Is there a gap in a qutrit chain with the move 20 ↔ 21?

Each site of an infinite chain has the states |0⟩, |1⟩, |2⟩, and H = Σhᵢ, where hᵢ acts on 2 consecutive sites as P₁ + (1/2)P₂, with orthogonal projectors on
P₁: |20⟩ − 2|21⟩
P₂: the span of |01⟩, |22⟩
Bound Δ, the infimum of the positive spectrum over all finite defects and domain walls between zero-energy states.

All bounds are rounded outwards (lower ones down, upper ones up). The percentage width comes from the printed bounds.

The moves conserve the count N(2). Up to period 3, the repeating patterns on which no term acts are 0 and 1.

Upper bounds. H maps a finite defect in such patterns only to other shapes and positions of it, and any positive level among these is at least Δ. A search of thousands of defects for low levels gave these examples:
- …000 2 000… and …000 21 000… form a closed class, which stays in place. On it 5H = [[1,−2], [−2,4]]. Here there is 1 zero mode, and the next level is 1.
- …000 111… cannot move. On it H = 1/2.
- …000 2 111… and …000 20 111… form a closed class, which stays in place. On it 10H = [[8,−4], [−4,7]]. Here the lowest level is (15 − √65)/20 ≤ 0.346888.

On 3 sites, h₁+h₂ splits the strings on which it acts into connected classes:
001 (and 6 more with this spectrum): 1/2
020 021 (and 3 more with this spectrum): [[1,−2], [−2,4]]/5, eigenvalues 0, 1
201 211: [[7,−4], [−4,8]]/10, characteristic polynomial 10x² − 15x + 4, eigenvalues (15 − √65)/20, (15 + √65)/20
220 221: [[7,−4], [−4,13]]/10, eigenvalues 1/2, 3/2
222: 1

A short certificate, checked exactly, is M = {h₁,h₂} + ΣᵢΣ_P aᵢ(P) g(P) Pᵢ ≥ 0, where h = Σg(P) P:
projector | g | a₁, a₂ | g − Σa
P₁ | 1 | 0.65, 0.02 | 0.33
P₂ | 1/2 | 0.01, 0.16 | 0.33
The anticommutators have total weight 1 at distance 1, as in H², and farther terms commute and have products ≥ 0. So the translates of M add up to at most H² − 0.33H, and Δ ≥ 0.33. On each class of connected states on which a term acts, M is
001 (and 3 more with this spectrum): 2/25
010 (and 2 more with this spectrum): 1/200
020 021 (and 1 more with this spectrum): [[1,−2], [−2,4]]/250, eigenvalues 0, 1/50
200 210 (and 1 more with this spectrum): [[13,−26], [−26,52]]/100, eigenvalues 0, 13/20
201 211: [[41,−46], [−46,52]]/100, characteristic polynomial 2500x² − 2325x + 4, eigenvalues 0.00172, 0.928
220 221: [[209,−408], [−408,821]]/1000, eigenvalues 1/200, 41/40
222: 117/200

Lower bounds. Let εₘ be the least nonzero level of m consecutive terms with open ends. Terms more than 1 apart commute, so their products are ≥ 0, and ‖h‖ ≤ 1. Squaring the block and adding its translates, as Knabe did, then gives Δ ≥ (mεₘ − 1)/(m − 1). Gosset and Mozgunov's weights j(m + 1 − j) on the terms give (28/27)(ε₆ − 3/28) at m = 6. More flexibly, a semidefinite program makes Σᵢⱼhᵢhⱼ/(m − |i − j|) − γΣhᵢ/m + Y⊗1 − 1⊗Y ≥ 0 on the block, where Y acts on the excited states of m − 1 terms, within each class of strings that they connect. Over all translates Y cancels and only distant products are missing, so H² ≥ γH and Δ ≥ γ.
m | largest matrix | εₘ ≥ | in the class of | Knabe | Gosset–Mozgunov | unknowns in Y | γ | seconds
2 | 2 | 0.3468 | 201 | none | none | 3 | 0.346887 | 0.05
3 | 4 | 0.3468 | 0201 | 0.0202 | 0.065 | – | not run | 0.02
4 | 4 | 0.3468 | 00201 | 0.129 | 0.174 | – | not run | 0.06
5 | 8 | 0.3468 | 000201 | 0.1835 | 0.223 | – | not run | 0.2
6 | 8 | 0.3468 | 0000201 | 0.216 | 0.248 | – | not run | 0.4

What mattered at m = 2. Each version of that inequality is limited by a worst block state (uncertified), whose products at distance 0, 1, … add up to about the best γ, in units of its energy. With Y = 0 it has 32, 68% of its energy on successive terms, whereas Y forces equal shares.
version | % of its energy in the leading parts of h | products by distance | γ
Y = 0 | P₂: 68, P₁: 32 | 0.6581, −0.5882 | 0.0699
full | P₂: 81, P₁: 19 | 0.595, −0.248 | 0.346887

So 0.346887 ≤ Δ ≤ 0.346888, a width of under 0.001% of the upper bound.